Order of two Bloch levels at Γ in an orthorhombic lattice with space group Pnc2

A particle in the infinite continuum has H = −∇² + V, with

V = −1.5 C₁ − 1.5 C₂ + 0.8 C₃ − 2 C₄
C₁ = cos y cos z
C₂ = cos y sin z
C₃ = sin x sin y
C₄ = cos x cos y sin z

The coordinates are the phases bᵢ·r of the cell's reciprocal basis, so ∇² = ∂x² + 1.5∂y² + 0.5∂z², with energies in units of ħ²b₁²/2m. Reciprocal vectors G = (h, j, l) have integer entries, and |G|² = h² + 1.5j² + 0.5l².

At Bloch vector k = (0, 0, 0), sector A is even under (x, y, z) → (−x, y + π, z + π) and (x, −y + π, z + π). Sector B is even under (x, −y + π, z + π), and odd under (−x, y + π, z + π). Bound their lowest levels, E_A and E_B, and Δ = E_B − E_A.

Bounds are rounded outwards (lower ones down, upper ones up). Percentages, and bounds on Δ for this V, come from the printed numbers.

Term by term V ≥ −(1.5×1 + 1.5×1 + 0.8×1 + 2×1) = −5.8, and subdividing the cell proves V ≥ v = −3.81.

Sector A has symmetrized waves of kinetic energy 0, 1, 2, …, of which 13 are needed.

function | kinetic energy t | mean square
f₁ = 1 | 0 | 1
f₂ = cos y cos z | 2 | 1/4
f₃ = cos y sin z | 2 | 1/4
f₄ = cos 2z | 2 | 1/2
f₅ = sin 2z | 2 | 1/2
f₆ = sin x sin y | 2.5 | 1/4
f₇ = cos x cos y sin z | 3 | 1/8
f₈ = cos x sin 2z | 3 | 1/4
f₉ = cos 2y | 6 | 1/2
f₁₀ = sin x sin 2y cos z | 7.5 | 1/8
f₁₁ = cos 2y cos 2z | 8 | 1/4
f₁₂ = cos 2y sin 2z | 8 | 1/4
f₁₃ = cos x cos 2y sin 2z | 9 | 1/8

C₁f₁ = f₂
C₂f₁ = f₃
C₃f₁ = f₆
C₄f₁ = f₇
Vf₁ = −1.5 f₂ − 1.5 f₃ + 0.8 f₆ − 2 f₇
C₁f₂ = (1/4) f₁ + (1/4) f₄ + (1/4) f₉ + (1/4) f₁₁
C₂f₂ = (1/4) f₅ + (1/4) f₁₂
C₃f₂ = (1/2) f₁₀
C₄f₂ = (1/4) f₈ + (1/4) f₁₃
Vf₂ = −0.375 f₁ − 0.375 f₄ − 0.375 f₅ − 0.5 f₈ − 0.375 f₉ + 0.4 f₁₀ − 0.375 f₁₁ − 0.375 f₁₂ − 0.5 f₁₃

So f₁ has energy θ = 0, and squared couplings (after normalization) w₂ = 1.5²/4 = 0.5625, w₃ = 1.5²/4 = 0.5625, w₆ = 0.8²/4 = 0.16 and w₇ = 2²/8 = 0.5. Orthogonal to f₁ and f₂, H ≥ t + v ≥ 1 − 3.81 = −2.81. So E = −2.82 is a lower bound if the Schur complement of H − E on f₁ and f₂ is nonnegative. Each other function lowers that by at most the product of its couplings over t + v − E, which leaves [[a, b], [b, c]], with
a = 2.82 − 0.5625/1.01 − 0.16/1.51 − 0.5/2.01 ≥ 1.908
c = 1.205 − 0.140625/1.01 − 0.0625/2.01 − 0.0703125/5.01 − 0.02/6.51 − 0.0703125/7.01 − 0.03125/8.01 ≥ 1.003
b = −0.375
As a > 0 and ac ≥ b², E_A ≥ −2.82. From above, f₁ + u f₂ has energy (−0.75 u + 0.5 u²)/(1 + 0.25 u²), and u = 0.67 gives E_A ≤ −0.24.

Sector B starts at t = 1, 1.5, 2.5, …, of which ten are needed.

function | t | mean square
g₁ = sin x | 1 | 1/2
g₂ = sin y | 1.5 | 1/2
g₃ = sin x cos y sin z | 3 | 1/8
g₄ = sin x cos y cos z | 3 | 1/8
g₅ = cos 2x sin y | 5.5 | 1/4
g₆ = sin 2x cos y sin z | 6 | 1/8
g₇ = sin 2y sin z | 6.5 | 1/4
g₈ = sin 2y cos z | 6.5 | 1/4
g₉ = sin x cos 2y | 7 | 1/4
g₁₀ = cos x sin 2y sin z | 7.5 | 1/8

C₁g₁ = g₄
C₂g₁ = g₃
C₃g₁ = (1/2) g₂ − (1/2) g₅
C₄g₁ = (1/2) g₆
Vg₁ = 0.4 g₂ − 1.5 g₃ − 1.5 g₄ − 0.4 g₅ − g₆
C₁g₂ = (1/2) g₈
C₂g₂ = (1/2) g₇
C₃g₂ = (1/2) g₁ − (1/2) g₉
C₄g₂ = (1/2) g₁₀
Vg₂ = 0.4 g₁ − 0.75 g₇ − 0.75 g₈ − 0.4 g₉ − g₁₀

Here θ = 1, and w₂ = 0.4² = 0.16, w₃ = 1.5²/4 = 0.5625, w₄ = 1.5²/4 = 0.5625, w₅ = 0.4²/2 = 0.08 and w₆ = 1²/4 = 0.25. Keeping g₁ and g₂, with E = −1.33 below 2.5 − 3.81:
a = 2.33 − 1.125/0.52 − 0.08/3.02 − 0.25/3.52 ≥ 0.069
c = 2.83 − 0.5625/4.02 − 0.08/4.52 − 0.25/5.02 ≥ 2.622
b = 0.4
As a > 0 and ac ≥ b², E_B ≥ −1.33. From above, g₁ + u g₂ has energy (1 + 0.8 u + 1.5 u²)/(1 + u²), and u = −0.55 gives E_B ≤ 0.78.

So far −1.09 ≤ Δ ≤ 3.6, which leaves the order open. Now let P project on a sector's n functions of least kinetic energy, listed above or not. Ritz's upper bound ignores the rest. Schur's lower bound keeps the couplings to them, but lowers V to −3.81 among them. Aronszajn's lowers W = V + 3.81 ≥ 0 to WP(PWP)⁻¹PW, and also bounds the second level, which Temple's inequality needs.

sector | n | Ritz (upper) | Schur | Aronszajn | Temple | (upper − best lower)/splitting | time
A | 1 | 0.00 | −2.82 | −2.82 | no bound | 247% | 3 ms
A | 6 | −0.52 | −1.79 | −1.54 | no bound | 89% | 3 ms
A | 14 | −0.78 | −0.95 | −0.91 | −1.36 | 11% | 4 ms
A | 33 | −0.850 | −0.873 | −0.871 | −0.982 | 1.8% | 6 ms
A | 78 | −0.86467 | −0.86503 | −0.86501 | −0.86944 | 0.030% | 14 ms
A | 183 | −0.8649593 | −0.8649613 | −0.8649612 | −0.8650047 | 0.00017% | 56 ms
B | 1 | 1.00 | −2.38 | −2.32 | no bound | 291% | 4 ms
B | 3 | 0.78 | −1.33 | −1.08 | no bound | 163% | 4 ms
B | 7 | 0.39 | −0.37 | −0.32 | no bound | 62% | 4 ms
B | 17 | 0.323 | 0.210 | 0.230 | −0.051 | 8.2% | 5 ms
B | 43 | 0.2791 | 0.2741 | 0.2744 | 0.2422 | 0.41% | 8 ms
B | 97 | 0.275570 | 0.275513 | 0.275515 | 0.274709 | 0.0048% | 19 ms
B | 215 | 0.27552356 | 0.27552339 | 0.27552339 | 0.27551916 | 1.5×10⁻⁵% | 76 ms

Hence 1.14048269 ≤ Δ ≤ 1.14048476, and A is lower. Among all the levels at this k (uncertified), E_A is band 1 and E_B is band 5.

First-order perturbation theory gives Δ = 1. Second order gives 0 − 1.125/2 − 0.16/2.5 − 0.5/3 ≈ −0.793 for A, which is provably too high, by about 6.3% of |Δ|. For B it gives 1 − 0.16/0.5 − 1.125/2 − 0.08/4.5 − 0.25/5 ≈ 0.050, which is provably too low, by about 20% of |Δ|.

By Hellmann–Feynman, ⟨C⟩ is a level's slope in that term's amplitude. Every term has mean 0 in f₁ and g₁. The means in the converged states are uncertified, and the last column is proved.

term | mean in state A | in state B | Δ without the term
C₁ | 0.27 | 0.27 | [1.13, 1.14]
C₂ | 0.45 | 0.31 | [0.981, 0.982]
C₃ | −0.08 | −0.30 | [1.24, 1.25]
C₄ | 0.29 | 0.07 | [0.905, 0.906]